Lower bounds from smaller clusters, for p π⁺ μ⁺ K⁻ K⁻

Five point charges move in continuous three-dimensional space, with H = Σ pᵢ²/2mᵢ + Σᵢ<ⱼ qᵢqⱼ/rᵢⱼ and ħ = 1. Particles 1 to 5 are p, K⁻, K⁻, π⁺, μ⁺, with charges +1, −1, −1, +1, +1 and masses 8.88, 4.672, 4.672, 1.321, 1 in muon masses, so that energies are in muonic hartree. Only Coulomb forces act, and nothing decays. E is the bottom of the spectrum, at zero total momentum, with identical particles symmetric in space. Labels such as 12 name groups of particles. Bound E by splitting H.

Bounds are rounded outwards (lower ones down, upper ones up). Gaps, and percentages of them, come from the printed numbers.

If H is split into pieces, E is at least the sum of their ground energies. An attraction −g/r with kinetic energy νk²/2, where the momentum k is conjugate to the separation, has the ground energy −g²/(2ν). An isolated pair has ν = 1/mᵢ + 1/mⱼ:
attracting pairs | g | ν | energy alone
12, 13 | 1 | 1/8.88 + 1/4.672 | −1.531
24, 34 | 1 | 1/4.672 + 1/1.321 | −0.5149
25, 35 | 1 | 1/4.672 + 1 | −0.4118

Drop the repulsions (14, 15, 23, 45) and divide each particle's kinetic energy equally among its attractions. Rounded down, the pairs get ν₁₂ = ν₁₃ = 0.1276; ν₂₄ = ν₃₄ = 0.4498; ν₂₅ = ν₃₅ = 0.5713, so E ≥ −½[2 × 1/0.1276 + 2 × 1/0.4498 + 2 × 1/0.5713] ≥ −11.8106. Better, particle 1 gives 0.5 to 12 and 0.5 to 13; 2 gives all to 12; 3 gives all to 13; 4 gives 0.5 to 24 and 0.5 to 34; 5 gives 0.5 to 25 and 0.5 to 35. Then ν₁₂ = ν₁₃ = 0.2703; ν₂₄ = ν₃₄ = 0.3785; ν₂₅ = ν₃₅ = 0.5, and E ≥ −½[2 × 1/0.2703 + 2 × 1/0.3785 + 2 × 1/0.5] ≥ −8.3417.

At zero total momentum p₁ can be eliminated, and any combination Σcₙpₙ with cⱼ − cᵢ = 1 (and c₁ = 0) is conjugate to the separation of i and j. A semidefinite program picks
k₁₂ = p₂ + 0.226p₃ + 0.444p₄ + 0.436p₅, ν₁₂ = 0.286
k₁₃ = 0.226p₂ + p₃ + 0.444p₄ + 0.436p₅, ν₁₃ = 0.286
k₂₄ = −0.16p₂ + 0.063p₃ + 0.84p₄ + 0.002p₅, ν₂₄ = 0.535
k₂₅ = −0.114p₂ + 0.042p₃ + 0.886p₅, ν₂₅ = 0.638
k₃₄ = 0.063p₂ − 0.16p₃ + 0.84p₄ + 0.002p₅, ν₃₄ = 0.535
k₃₅ = 0.042p₂ − 0.114p₃ + 0.886p₅, ν₃₅ = 0.638
To three decimals, Σνk² is 0.326p₂² + 0.326p₃² + 0.868p₄² + 1.11p₅² + 0.225p₂·p₃ + 0.224p₂·p₄ + 0.224p₂·p₅ + 0.224p₃·p₄ + 0.224p₃·p₅ + 0.225p₄·p₅, and twice the kinetic energy is 0.327p₂² + 0.327p₃² + 0.87p₄² + 1.113p₅² + 0.225p₂·p₃ + 0.225p₂·p₄ + 0.225p₂·p₅ + 0.225p₃·p₄ + 0.225p₃·p₅ + 0.225p₄·p₅. Unrounded, the latter minus the former is positive semidefinite. So E ≥ −½[2 × 1/0.286 + 2 × 1/0.535 + 2 × 1/0.638] ≥ −6.9331.

A triple can also keep part of a repulsion. Each takes a positive part of the kinetic form, which fixes its three ν (rounded here, with their shares of the isolated values; the rest of each is spent in triples that lack that pair). Its energy is at least inf (hφ)/φ for its Hamiltonian h and any φ > 0 (Barta). Here log φ is a polynomial of 255 terms in compactified distances, and Bernstein expansions verify the infimum. With optimized shares:
123: potential −0.53/r₁₂ − 0.53/r₁₃ + 0.61/r₂₃, with ν₁₂ = 0.1565 (48%), ν₁₃ = 0.1565 (48%), ν₂₃ = 0.0235 (5.5%). Its pair 12 alone would have −0.8974, and the triple is above −0.90538.
124 (and likewise 134): potential −0.25/r₁₂ − 0.49/r₂₄ + 0.5/r₁₄, with ν₁₂ = 0.08609 (26%), ν₂₄ = 0.33072 (34%), ν₁₄ = 0.07934 (9.1%). Its pair 12 alone would have −0.3630, and the triple is above −0.36721.
125 (and likewise 135): potential −0.22/r₁₂ − 0.51/r₂₅ + 0.5/r₁₅, with ν₁₂ = 0.07513 (23%), ν₂₅ = 0.40083 (33%), ν₁₅ = 0.12889 (12%). Its pair 25 alone would have −0.3245, and the triple is above −0.33188.
245 (and likewise 345): potential −0.31/r₂₄ − 0.37/r₂₅ + 0.5/r₄₅, with ν₂₄ = 0.2129 (22%), ν₂₅ = 0.3032 (25%), ν₄₅ = 0.2144 (12%). Its pair 24 alone would have −0.2257, and the triple is above −0.22610.
234: potential −0.2/r₂₄ − 0.2/r₃₄ + 0.24/r₂₃, with ν₂₄ = 0.1875 (19%), ν₃₄ = 0.1875 (19%), ν₂₃ < 0.0001. Its pair 24 alone would have −0.1067, and the triple is above −0.10988.
235: potential −0.12/r₂₅ − 0.12/r₃₅ + 0.15/r₂₃, with ν₂₅ = 0.1349 (11%), ν₃₅ = 0.1349 (11%), ν₂₃ < 0.0001. Its pair 25 alone would have −0.05337, and the triple is above −0.05348.
So E ≥ −0.90538 − 2 × 0.36721 − 2 × 0.33188 − 2 × 0.22610 − 0.10988 − 0.05348 ≥ −2.9192.

From above, 300 correlated Gaussians give E ≤ −2.1207, in ball arithmetic. Relative to that energy:
pieces | E ≥ | gap | seconds
pairs, equal shares | −11.8106 | 457% | –
pairs, tuned shares | −8.3417 | 293% | –
pairs, mixed momenta | −6.9331 | 227% | 0.05
triples | −2.9192 | 38% | 210
Thus −2.9192 ≤ E ≤ −2.1207, from the row for triples. Triples close 83% of the gap that pairs leave.

The rest is uncertified. The triples' own trial energies add up to −2.8857, so up to about 4.2% of their gap comes from bounding them, and the rest from the splitting. With the repulsions dropped, the best triples would give about −6.74. In the Gaussian state the repulsion is 0.747 (14), 0.00833 (15), 0.997 (23) and 0.00832 (45), or 37% of the pairs' gap of 4.8124. Each triple's mean in that state exceeds its bound. The last column is the loss, relative to |E|, of the best splitting without that triple and its copies.
triple | mean | excess, over all copies | loss without it
123 | −0.85486 | 0.05052 | 31%
124 (×2) | −0.26815 | 0.19812 | 24%
125 (×2) | −0.26771 | 0.12834 | 16%
245 (×2) | −0.16388 | 0.12444 | 8.4%
234 | −0.01419 | 0.09569 | 4.5%
235 | 0.14779 | 0.20127 | 2.3%

The relaxations' optimal ⟨1/r⟩, beside the Gaussian state's:
pairs | coupling | pairs' optimum | triples' optimum | Gaussians
12, 13 | −1 | 3.50 | 1.9 | 2.11
14 | +1 | dropped | 0.17 | 0.747
15 | +1 | dropped | 0.15 | 0.00833
23 | +1 | dropped | 0.29 | 0.997
24, 34 | −1 | 1.87 | 0.71 | 0.885
25, 35 | −1 | 1.57 | 0.63 | 0.00833
45 | +1 | dropped | not resolved | 0.00832